Inner projections for two electrons in a one-dimensional trap, with truncated Coulomb repulsion

Two electrons in ℝ have H = ½(p₁² + p₂² + r₁² + r₂²) + V in oscillator units, with V = 8/(2 + r) at distance r. E is the lowest level with even relative parity (a singlet) and an unexcited centre of mass.

Bounds are rounded outwards (lower ones down, upper ones up). Gaps come from the printed numbers.

Write the state as f(r) times the free exp(−r²/4). On f, H = 1 + K + V, and means ⟨…⟩ have the weight exp(−r²/2). Here Krᵏ = k rᵏ − k(k − 1) rᵏ⁻², so Kr² = −2 + 2r² and Kr³ = −6r + 3r³. Its levels are 0, 2, 4, 6, … ⟨Krᵏ⟩ = 0 and ⟨r⟩ = μ = √(2/π) ≈ 0.7978846 give ⟨r²⟩ = 1, ⟨r³⟩ = 2μ, ⟨r⁴⟩ = 3, ⟨r⁵⟩ = 8μ, ⟨r⁶⟩ = 15 and ⟨r⁷⟩ = 48μ.

Schwarz's inequality gives V ≥ |g⟩⟨g|/⟨g²/V⟩ for any g. Choosing g = (K − ε)f makes this weaker repulsion solvable: it lifts as many of K's levels above ε as the quadratic form G = ⟨fg⟩ + ⟨g²/V⟩ has negative directions. Try f = 1, with Kf = 0 and 1/V = (2 + r)/8:
⟨(2 + r)f²⟩ = ⟨2 + r⟩ = 2 + μ.
So G ≈ 0.34974ε² − ε, negative from 0 to 2.859. K's next level is 2, so this proves only E − 1 ≥ 2.

At ε = 2.807, two levels must be lifted:
f = 1 − 0.57r² − 0.056r³
g = −1.667 + 0.336r + 0.45999r² − 0.010808r³
⟨fg⟩ ≈ −1.122
⟨g²/V⟩ ≈ 0.5197;
f = 1 + 0.43r² − 0.043r³
g = −3.667 + 0.258r − 0.34701r² − 0.008299r³
⟨fg⟩ ≈ ⟨−3.667 + 0.258r − 1.92382r² + 0.260322r³ − 0.1603083r⁴ + 0.01135286r⁵ + 0.000356857r⁶⟩ ≈ −5.37266
⟨g²/V⟩ ≈ ⟨3.361722 + 1.207818r + 0.4163623r² + 0.2968938r³ + 0.01425938r⁴ + 0.01595663r⁵ + 0.0007371773r⁶ + 8.609175×10⁻⁶r⁷⟩ ≈ 5.37158.
G ≈ [[−0.6023, 0.000244], [0.000244, −0.00108]] is negative definite, so E − 1 ≥ 2.807. Bazley's projection on 1, 2, 4, 8 and 16 of K's eigenfunctions gives 2.000, 2.8055, 2.8068, 2.8081 and 2.80888.

Building f from the first n of 1, r², r³, …, with Rayleigh–Ritz in the same, encloses E − 1. Gaps are relative to V's shift of this level, about 2.81.
n | lower | upper | gap | time
2 | 2.8055 | 2.8122 | 0.24% | 9 ms
3 | 2.8075 | 2.8101 | 0.093% | 10 ms
4 | 2.80882 | 2.80946 | 0.023% | 20 ms
6 | 2.809308 | 2.809342 | 0.0012% | 30 ms
8 | 2.8093373 | 2.8093389 | 5.7×10⁻⁵% | 40 ms
12 | 2.8093387568 | 2.8093387597 | 1.0×10⁻⁷% | 80 ms
So 3.8093387568 ≤ E ≤ 3.8093387597.